Density-matrix bounds for trans-1,2-dichloroethylene (ClCHCHCl) as it twists about C1–C2, (8e, 8o)

The model geometry is planar C2h, with these bond lengths in Å: C1–Cl1, C2–Cl2 1.71; C1–C2 1.32; C1–H1, C2–H2 1.08. Angles: Cl1–C1–C2 121°, H1–C1–C2 124°. Dihedral: Cl1–C1–C2–Cl2 180°. From there the two halves turn rigidly about C1–C2, until the dihedral Cl1–C1–C2–Cl2 is θ = 0°, 30°, 60°, 90°, 120°, 150° and 180°. At each point H is the Coulomb Hamiltonian of 8 electrons in the 8 natural orbitals of a ¹A CASSCF/6-31G solution, with 20 inner orbitals (10 a, 10 b) kept full. This finite model is defined by its integrals in double precision, and its lower bounds say nothing about the continuum.

Orbitals at 180° (C2 labels; main atomic weights):
1 (a): σ(C1–C2); C 2p 59%, C 2s 35%
2 (a): σ(C–Cl); Cl 3p 62%, C 2p 34%
3 (b): σ(C–Cl); Cl 3p 53%, C 2p 34%
4 (a): π(C1–C2); C 2p 99%
5 (b): π*(C1–C2); C 2p 95%
6 (b): σ*(C–Cl, C–C); Cl 3p 41%, C 2s 29%
7 (a): σ*(C–Cl); C 2p 44%, Cl 3p 32%
8 (b): σ*(C1–C2); C 2p 64%, C 2s 28%

E(θ) is H's lowest singlet eigenvalue, in millihartree (mEh) from −995.744 hartree. The correlation energy will mean its depth below the restricted Hartree–Fock solution of H that is reached from Φ, the closed-shell determinant of these orbitals with most weight in that state. How do the lower bounds hold up along this path, and do MP2 or coupled cluster fall below them?

Energy bounds are rounded outwards (lower ones down, upper ones up), and MP2, CCSD and CCSD(T) energies towards E. The bounds' gaps, and the percentages that follow, come from the printed numbers.

⟨H⟩ is linear in the one- and two-electron density matrices (the moments), so its minimum under conditions that every state obeys is a lower bound, here certified in interval arithmetic. The minimizing moments are called the optimum. With annihilators a, occupations n = a†a and their total N, ⟨B†B⟩ ≥ 0 for any linear combination B of monomials aa (D), a†a† (Q) or a†a (G). For aaa (T1) or a†aa (T2), the three-electron terms cancel in ⟨B†B + BB†⟩ ≥ 0. The moments are spin-invariant, and obey the sum rules ⟨X(N − 8)⟩ = ⟨XS_z⟩ = 0 for X = 1 or a†a.

Full CI gives the trial state Ψ (¹A), which is numerically exact, so the gaps below are the lower bounds' own slack.
θ | natural occupations | weight of Φ | correlation energy | E ≤
0° | 1.98 1.97 1.97 1.92 0.08 0.03 0.03 0.02 | 0.93 | 105 | −101.367
30° | 1.98 1.97 1.97 1.91 0.09 0.03 0.03 0.02 | 0.92 | 107 | −84.364
60° | 1.98 1.97 1.97 1.85 0.15 0.03 0.03 0.02 | 0.89 | 114 | −35.042
90° | 1.98 1.97 1.97 1.02 0.97 0.03 0.03 0.01 | 0.49 | 163 | 15.942
120° | 1.98 1.97 1.97 1.85 0.15 0.03 0.03 0.02 | 0.89 | 114 | −37.033
150° | 1.98 1.97 1.97 1.91 0.09 0.03 0.03 0.02 | 0.92 | 107 | −87.064
180° | 1.98 1.97 1.97 1.92 0.08 0.03 0.03 0.02 | 0.93 | 105 | −104.684

Lower bounds, with each gap as a share of the correlation energy:
θ | DQ | DQG | DQG+T1 | DQG+T1+T2
0° | −811 (676%) | −112.03 (10%) | −104.53 (3.0%) | −101.741 (0.36%)
30° | −813 (681%) | −95.44 (10%) | −87.67 (3.1%) | −84.740 (0.35%)
60° | −805 (675%) | −47.85 (11%) | −38.95 (3.4%) | −35.420 (0.33%)
90° | −716 (449%) | −2.27 (11%) | 10.52 (3.3%) | 15.485 (0.28%)
120° | −754 (629%) | −49.87 (11%) | −40.91 (3.4%) | −37.417 (0.34%)
150° | −736 (606%) | −98.20 (10%) | −90.37 (3.1%) | −87.440 (0.35%)
180° | −736 (601%) | −115.43 (10%) | −107.86 (3.0%) | −105.057 (0.36%)
mean seconds | 0.1 | 0.2 | 0.5 | 4.0

Next is the DQG optimum, uncertified. An eigenvalue is the least value of a condition's mean square over B with coefficients of norm 1 (– if above −10⁻⁵).
θ | DQG gap | largest difference from Ψ's occupations | T1 eigenvalue | T2 eigenvalue | gap closed by T1
0° | 10.663 | 0.012 | −0.0060 | −0.0089 | 70%
30° | 11.076 | 0.014 | −0.0061 | −0.0090 | 70%
60° | 12.808 | 0.025 | −0.0066 | −0.010 | 69%
90° | 18.212 | 0.0077 | −0.0088 | −0.015 | 70%
120° | 12.837 | 0.024 | −0.0065 | −0.0099 | 70%
150° | 11.136 | 0.013 | −0.0063 | −0.0097 | 70%
180° | 10.746 | 0.011 | −0.0064 | −0.0096 | 70%

At 90°, where the DQG gap is largest in mEh, Ψ has the leading weights |22220000⟩ 0.487, |22202000⟩ 0.463, |22111010⟩ 0.0075 (digits are occupations of that point's natural orbitals, in order). The DQG optimum violates T1, for example on orbitals 3 [σ(C–Cl)], 4, 5 [nonbonding], 6 [σ*(C–Cl, C–C)] and 7 [σ*(C–Cl)]. Take B₁ = a₇↑a₆↑a₃↑ and B₂ = a₅↑a₄↑a₃↑ (braces are anticommutators).
rounded mean of | Ψ | DQG
{B₁†, B₁} = n₃↑n₆↑n₇↑ + (1−n₃↑)(1−n₆↑)(1−n₇↑) = 1 − n₃↑ − n₆↑ − n₇↑ + n₃↑n₆↑ + n₃↑n₇↑ + n₆↑n₇↑ | 0.0034 | 0.0033
{B₂†, B₂} = n₃↑n₄↑n₅↑ + (1−n₃↑)(1−n₄↑)(1−n₅↑) | 0.0045 | 0.0028
{B₁†, B₂} = [n₃↑ + (1−n₃↑)]a†₆↑a†₇↑a₅↑a₄↑ = a†₆↑a†₇↑a₅↑a₄↑ | −0.0001 | −0.0043
In the last column the cross term's size exceeds the Cauchy–Schwarz limit √(0.0033×0.0028) = 0.0030. For B = B₁ + B₂, ⟨B†B + BB†⟩ = 0.0033 + 0.0028 − 2×0.0043 = −0.0025, against 0.0077 in Ψ. Alone, this 2×2 block gives E ≥ −2.25, closing 0.1% of the gap.

That optimum also violates T2, for example on orbitals 4, 5 [nonbonding], 6 [σ*(C–Cl, C–C)] and 7 [σ*(C–Cl)]. Take B₁ = a†₇↓a₇↑a₆↑ and B₂ = a†₇↓a₅↑a₄↑.
rounded mean of | Ψ | DQG
{B₁†, B₁} = n₆↑n₇↑(1−n₇↓) + (1−n₆↑)(1−n₇↑)n₇↓ = n₇↓ + n₆↑n₇↑ − n₆↑n₇↓ − n₇↑n₇↓ | 0.0058 | 0.0037
{B₂†, B₂} = n₄↑n₅↑(1−n₇↓) + (1−n₄↑)(1−n₅↑)n₇↓ | 0.0050 | 0.0023
{B₁†, B₂} = [(1−n₇↓) + n₇↓]a†₆↑a†₇↑a₅↑a₄↑ = a†₆↑a†₇↑a₅↑a₄↑ | −0.0001 | −0.0043
In the last column the cross term's size exceeds the Cauchy–Schwarz limit √(0.0037×0.0023) = 0.0029. For B = B₁ + B₂, ⟨B†B + BB†⟩ = 0.0037 + 0.0023 − 2×0.0043 = −0.0026, against 0.0106 in Ψ. Alone, this 2×2 block gives E ≥ −2.25, closing 0.1% of the gap.

At 180°, Ψ has the leading weights |22220000⟩ 0.926, |22202000⟩ 0.030, |21120110⟩ 0.0093. The DQG optimum violates T2, for example on orbitals 2, 3 [σ(C–Cl)], 4 [π(C1–C2)], 5 [π*(C1–C2)] and 7 [σ*(C–Cl)]. Take B₁ = a†₂↓a₇↑a₄↑, B₂ = a†₃↓a₅↑a₂↑ and B₃ = a†₂↓a₅↑a₃↑, with {B₁†, B₂} = 0.
rounded mean of | Ψ | DQG
{B₁†, B₁} = (1−n₂↓)n₄↑n₇↑ + n₂↓(1−n₄↑)(1−n₇↑) = n₂↓ − n₂↓n₄↑ − n₂↓n₇↑ + n₄↑n₇↑ | 0.0417 | 0.0462
{B₂†, B₂} = n₂↑(1−n₃↓)n₅↑ + (1−n₂↑)n₃↓(1−n₅↑) | 0.0090 | 0.0113
{B₃†, B₃} = (1−n₂↓)n₃↑n₅↑ + n₂↓(1−n₃↑)(1−n₅↑) | 0.0085 | 0.0046
{B₁†, B₃} = [(1−n₂↓) + n₂↓]a†₄↑a†₇↑a₅↑a₃↑ = a†₄↑a†₇↑a₅↑a₃↑ | 0.0102 | 0.0147
{B₂†, B₃} = −[n₅↑ + (1−n₅↑)]a†₂↑a†₂↓a₃↓a₃↑ = −a†₂↑a†₂↓a₃↓a₃↑ | −0.0056 | −0.0065
For B = B₁ − B₂ − 3B₃, the last column gives ⟨B†B + BB†⟩ = 0.0462 + 0.0113 + 9×0.0046 − 6×0.0147 − 6×0.0065 = −0.0283, against 0.0324 in Ψ. Alone, this 3×3 block gives E ≥ −115.37, closing 0.6% of the gap.

That optimum also violates T1, for example on orbitals 3 [σ(C–Cl)], 4 [π(C1–C2)] and 5 [π*(C1–C2)]. Take B₁ = a₅↓a₄↑a₃↑ and B₂ = a₅↑a₄↑a₃↓.
rounded mean of | Ψ | DQG
{B₁†, B₁} = n₃↑n₄↑n₅↓ + (1−n₃↑)(1−n₄↑)(1−n₅↓) = 1 − n₃↑ − n₄↑ − n₅↓ + n₃↑n₄↑ + n₃↑n₅↓ + n₄↑n₅↓ | 0.0051 | 0.0015
{B₂†, B₂} = n₃↓n₄↑n₅↑ + (1−n₃↓)(1−n₄↑)(1−n₅↑) | 0.0023 | 0.0007
{B₁†, B₂} = [n₄↑ + (1−n₄↑)]a†₃↑a†₅↓a₅↑a₃↓ = a†₃↑a†₅↓a₅↑a₃↓ | 0.0005 | 0.0031
In the last column the cross term's size exceeds the Cauchy–Schwarz limit √(0.0015×0.0007) = 0.0010. For B = B₁ − B₂, ⟨B†B + BB†⟩ = 0.0015 + 0.0007 − 2×0.0031 = −0.0040, against 0.0064 in Ψ. Alone, this 2×2 block gains next to nothing.

MP2, CCSD (iterated from the CISD amplitudes) and CCSD(T) are floating-point values for the same H, on the restricted Hartree–Fock solution that Φ relaxes to. A value below a lower bound is marked with the first rung that shows it. Unmarked values lie above E.
θ | HOMO–LUMO gap (hartree) | MP2 | CCSD | CCSD(T)
0° | 0.67 | −78.4 | −100.71 | −101.04
30° | 0.62 | −59.9 | −83.68 | −84.03
60° | 0.49 | −4.1 | −34.27 | −34.68
90° | 0.30 | 96.1 | 17.67 | 13.4 < DQG+T1+T2
120° | 0.49 | −6.4 | −36.26 | −36.67
150° | 0.61 | −62.6 | −86.38 | −86.73
180° | 0.66 | −81.6 | −104.02 | −104.36
CCSD(T) is below this H's exact energy at 90°, by at least 15.485 − 13.4 = 2.085 mEh (1.3% of the correlation energy).

One point's lower bound and another's upper bound enclose E(90°) − E(180°), which the trial energies put at 120.626.
conditions | at least | at most | width over that
DQG | −2.27 − (−104.684) = 102.414 | 15.942 − (−115.43) = 131.372 | 24%
DQG+T1 | 10.52 − (−104.684) = 115.204 | 15.942 − (−107.86) = 123.802 | 7.1%
DQG+T1+T2 | 15.485 − (−104.684) = 120.169 | 15.942 − (−105.057) = 120.999 | 0.69%
DQG+T1 proves that 180° is the lowest of these points in this orbital space, whereas DQG cannot rule out 0°.